Magnetization curves of an Ising model on the spinel cation lattice, with J₁, J₂, J₃ and J₅′

The infinite spinel cation lattice has sites (1,1,−3), (3,−1,−1) of type A and (0,0,0), (2,2,0), (2,0,2), (0,2,2) of type B, repeated with periods (4,4,0), (4,0,4) and (0,4,4), with metric R² = x² + y² + z². Each site has a spin σ = ±1, and H = Σ J σᵢσⱼ, counting each pair once, with couplings labelled by symmetry class.

class | R² | example | pairs per site
1 | 8 | (0,0,0) to (2,2,0), B–B | 2
2 | 11 | (−3,1,1) to (0,0,0), A–B | 4
3 | 12 | (−1,3,−1) to (−3,1,1), A–A | 2/3
5′ | 27 | (3,3,3) to (0,0,0), A–B, Δz = ±3 | 4/3

Bound the least energy per site E₀ at each magnetization M from 0 to 1/3, for (J₁, J₂, J₃, J₅′) = (3, 1, 2, 1).

With spatial averages M = ⟨σ⟩ and C = ⟨σᵢσⱼ⟩, the energy per site is E = 2J₁C₁ + 4J₂C₂ + (2/3)J₃C₃ + (4/3)J₅′C₅′. An inequality that holds in every state of a small cluster can be averaged over all the cluster's symmetry images. That makes it a linear constraint on these moments in any configuration, periodic or not. Below, a, b, c, … are the values on a cluster's sites, in order, and brackets give the classes of their pairs. Coexisting domains of two structures attain the chord between their points (M, E). Kanamori's method proves a chord to be E₀ by writing E minus the chord as a sum of nonnegative terms. Overall M = (M_A + 2M_B)/3.

For (3, 1, 2, 1), E = 6C₁ + 4C₂ + (4/3)C₃ + (4/3)C₅′. A search of periodic cells suggests these structures, with moments (M_A, M_B, C₁, C₂, C₃, C₅′):
I: σ = −1 only where y ≡ 1, 2 mod 4 (6-site cell); (0, 0, −1/3, 0, −1, 0); M = 0, E = −10/3
II: σ = −1 only at (−1,3,−9), (0,0,−8), (2,2,−8), (−2,2,−4), (0,4,−4), (1,1,−3), (0,0,0), (1,5,1), (2,0,2), (1,1,5), (0,−2,6), (−2,0,6), (2,0,10), (0,2,10), (3,3,11), (0,−2,14), (−1,3,15), (2,2,16), with periods (4,4,0), (4,−4,0), (4,0,28) (42-site cell); (1/7, 1/7, −5/21, −1/21, −5/7, −3/7); M = 1/7, E = −22/7
III: σ = −1 only at (2,0,−6), (−10,−2,0), (0,0,0), (2,10,0), (1,5,1), (1,13,1), (0,−6,2), (0,2,2), (−9,−1,3), (−1,−1,3), with periods (4,0,4), (0,4,4), (8,12,−12) (24-site cell); (0, 1/4, −1/6, −1/12, −3/4, −1/2); M = 1/6, E = −3
IV: σ = −1 only where x − y − z ≡ 4, 5 mod 8 (6-site cell); (0, 1/2, 0, 0, −1, 0); M = 1/3, E = −4/3

On the pair a (−1,3,−1), b (−3,1,1) [types AA; in class 3], L₁ = ⟨(1−a)(1−b)⟩ = 1 − 2M_A + C₃ ≥ 0.
On the regular tetrahedron a (0,0,0), b (2,2,0), c (2,0,2), d (0,2,2) [types BBBB; all pairs in class 1], ⟨(a+b+c+d−1)²⟩ = 5 − 8M_B + 12C₁ ≥ 1, as the sum is odd, so L₂ = 1 − 2M_B + 3C₁ ≥ 0.
On a (3,−1,−1), b (0,0,0), c (2,2,0), d (2,0,2), e (0,2,2) [types ABBBB; bc, bd, be, cd, ce, de in class 1; ab, ac, ad in 2; ae in 5′], ⟨(a+b+c+d+e)²⟩ = 5 + 12C₁ + 6C₂ + 2C₅′ ≥ 1, so L₃ = 2 + 6C₁ + 3C₂ + C₅′ ≥ 0.
On a (−1,3,−1), b (0,0,0), c (2,2,0), d (−3,1,1), e (2,0,2), f (0,2,2), g (−1,−1,3) [types ABBABBA], add these lines, whose means follow the arrows:
  bc + be + bf + ce + cf + ef → 6C₁
  ab + af + bd + bg + df + fg → 6C₂
  ad + dg → 2C₃
  ae + cg → 2C₅′
Over 2⁷ states the least sum is −4, so L₄ = 2 + 3C₁ + 3C₂ + C₃ + C₅′ ≥ 0.
Chord I–II is exact, as E − ((4/3)M − 10/3) = (2/9)L₁ + (4/9)L₂ + (2/9)L₃ + (10/9)L₄ ≥ 0.
On a (1,1,−3), b (0,−2,−2), c (−2,0,−2), d (3,−1,−1), e (−1,3,−1), f (−2,−2,0), g (0,0,0), k (2,2,0), l (1,−3,1), m (−3,1,1), o (2,0,2), p (0,2,2), r (−1,−1,3) [types ABBAABBBAABBA], add:
  −2(a + d + e + l + m + r) → −12M_A
  −2(b + c + f + k + o + p) − 4g → −16M_B
  bc + bf + bg + cf + cg + fg + gk + go + gp + ko + kp + op → 12C₁
  ag + dg + eg + gl + gm + gr → 6C₂
  ad + ae + dl + em + lr + mr → 6C₃
  af + bm + cl + dp + eo + kr → 6C₅′
Over 2¹³ states the least sum is −14, so L₅ = 7 − 6M_A − 8M_B + 6C₁ + 3C₂ + 3C₃ + 3C₅′ ≥ 0.
On the sites of L₅, add:
  −3(a + d + e + l + m + r) → −18M_A
  −3(b + c + f + k + o + p) − 4g → −22M_B
  2(bc + bf + cf + ko + kp + op) + bg + cg + fg + gk + go + gp → 18C₁
  ab + ac + ag + ak + bd + bl + ce + cm + dg + dk + do + eg + ek + ep + fl + fm + fr + gl + gm + gr + lo + mp + or + pr → 24C₂
  ad + ae + dl + em + lr + mr → 6C₃
  af + bm + cl + dp + eo + kr → 6C₅′
Over 2¹³ states the least sum is −18, so L₆ = 9 − 9M_A − 11M_B + 9C₁ + 12C₂ + 3C₃ + 3C₅′ ≥ 0.
Chord II–III is exact, as E − (6M − 4) = (3/4)L₂ + (7/12)L₄ + (1/12)L₅ + (1/6)L₆ ≥ 0.
On the sites of L₃, ⟨(a+b+c+d+e−2)²⟩ = 9 − 4M_A − 16M_B + 12C₁ + 6C₂ + 2C₅′ ≥ 1, so L₇ = 4 − 2M_A − 8M_B + 6C₁ + 3C₂ + C₅′ ≥ 0.
On a (3,−1,−1), b (0,0,0), c (2,2,0), d (1,−3,1), e (−3,1,1), f (2,0,2), g (0,2,2), k (−1,−1,3) [types ABBAABBA], add:
  −2(a + d + k) → −6M_A
  −2(b + c + f + g) → −8M_B
  bc + bf + bg + cf + cg + fg → 6C₁
  ab + af + bd + bk + df + eg + fk + gk → 8C₂
  2ad + dk → 3C₃
  ag + ck → 2C₅′
  ak − de → 0, in a further class 6, with R² = 32
Over 2⁸ states the least sum is −7, so L₈ = 7 − 6M_A − 8M_B + 6C₁ + 8C₂ + 3C₃ + 2C₅′ ≥ 0.
Chord III–IV is not proved: E − (10M − 128/27) = (61/108)L₂ + (1/36)L₄ + (13/108)L₅ + (5/54)L₆ + (2/9)L₇ + (2/9)L₈ ≥ 0 falls 2/27 short, at moments (−1/9, 1/3, −1/9, −1/9, −7/9, −5/9) for which no structure was found.

So in a field, with energy E − hM, M = 0 for 0 < h < 4/3 and M = 1/7 for 4/3 < h < 6. This leaves out the structures next to an unproved chord. A linear program at fixed M also bounds E₀, starting from the range that the one-site moments leave each term alone (Fréchet's inequalities). The table gives its bound at the M of I, II, III and IV as larger clusters are admitted, and the worst gap there, relative to the 500/147 by which II beats a random arrangement with the same M, which has E = 38/147.

M | 0 | 1/7 | 1/6 | 1/3 | gap
each term alone (Fréchet) | −38/3 | −194/21 | −26/3 | −14/3 | 274%
plus L on ≤ 4 sites | −26/3 | −20/3 | −19/3 | −4 | 157%
plus L on ≤ 5 sites | −14/3 | −92/21 | −13/3 | −2 | 39%
plus L on ≤ 7 sites | −10/3 | −22/7 | −28/9 | −2 | 20%
plus L on ≤ 8 sites | −10/3 | −22/7 | −28/9 | −7/5 | 3.3%
plus L on ≤ 13 sites | −10/3 | −22/7 | −3 | −4/3 | 0

The searches whose results were kept took 1 s.